An image state outside a metal in a pressing field

The image charge is 1, so v = 0.25/z. In atomic units H = −½ d²/dz² + V on the continuum z > 0, with a hard wall at 0 and V = −v + 0.002z. Enclose E, the second level.

Bounds are rounded outwards (lower ones down, upper ones up), and coefficients so as to lower each tangent and raise the parabola; even an exact value may get a small safety margin. Gaps and percentages come from the printed numbers.

Since V ≥ −0.25/z, the Coulomb level with one node, n = 2, gives E ≥ −0.25²/(2·2²) = −1/128. V is convex in 1/z, so it lies above its tangent at z = 9.5, 0.03799 − 0.4306/z. Hence E ≥ 0.03799 − 0.4306²/(2·2²) ≥ 0.01481. V is concave in z², so it lies below the parabola −0.00743 + 0.00009302z² that touches at z = 16. Its frequency is ω = √0.00018604, so E ≤ −0.00743 + 3.5ω ≤ 0.04031.

Some values, each from the unrounded v:
z | V | tangent | parabola
0.4 | −0.624 | −1.04 | −0.00742
1 | −0.248 | −0.393 | −0.00734
3 | −0.0773 | −0.106 | −0.00659
7 | −0.0217 | −0.0235 | −0.00287
10 | −0.00500 | −0.00507 | 0.00187
20 | 0.0275 | 0.0165 | 0.0298
30 | 0.0517 | 0.0236 | 0.0763
70 | 0.136 | 0.0318 | 0.448

Temple's E ≥ ⟨H⟩ − variance/(ρ − ⟨H⟩) needs a floor ρ under all but two levels. The tangent at z = 14, with n = 3, gives 0.05599 − 0.6421²/(2·3²) ≥ 0.03308. Counting nodes in a staircase below V gives ρ = 0.0483.

Lehmann's and Ritz's bounds from z (1 + (α − 0.25)z)exp(−αz), with a geometric sequence of α chosen afresh in each row. The moments (uncertified) are Ritz's, and the variance is that of the mixture with the highest Temple bound. Gaps are relative to the last ⟨v⟩.
functions | first α | ratio | ⟨z⟩ | ⟨v⟩ | variance | lower | upper | gap/⟨v⟩ | seconds, given the α
2 | 0.24 | 1.2 | 13.1 | 0.0337 | 4.3e-5 | 0.0233 | 0.0252 | 0.063 | 0.02
3 | 0.28 | 1.2 | 13.4 | 0.0303 | 6.5e-6 | 0.02450 | 0.02477 | 0.0089 | 0.02
4 | 0.2 | 1.2 | 13.4 | 0.0303 | 4.0e-6 | 0.024655 | 0.024714 | 0.0019 | 0.02
6 | 0.2 | 1.3 | 13.3 | 0.0304 | 9.5e-7 | 0.024677 | 0.024690 | 4.3e-4 | 0.03
9 | 0.2 | 1.2 | 13.3 | 0.0304 | 5.0e-9 | 0.02468370 | 0.02468382 | 3.9e-6 | 0.04
13 | 0.09 | 1.2 | 13.3 | 0.0304 | 2.8e-10 | 0.024683775 | 0.024683786 | 3.6e-7 | 0.06

So 0.024683775 ≤ E ≤ 0.024683786. Half of the variance comes from z < 2.3 with two functions, and from z < 49 with 13. Relative to ⟨v⟩, the earlier lower bounds fall short of the best upper one by 107% (Coulomb) and 32% (tangent).

Some low levels:
level | tangent | parabola | lower | upper
1 | −0.02369 | 0.00115 | −0.020298 | −0.020297
2 | 0.01481 | 0.04031 | 0.024683 | 0.024684
3 | 0.03308 | 0.06374 | 0.049120 | 0.049121
4 | 0.04678 | 0.08283 | 0.068356 | 0.068370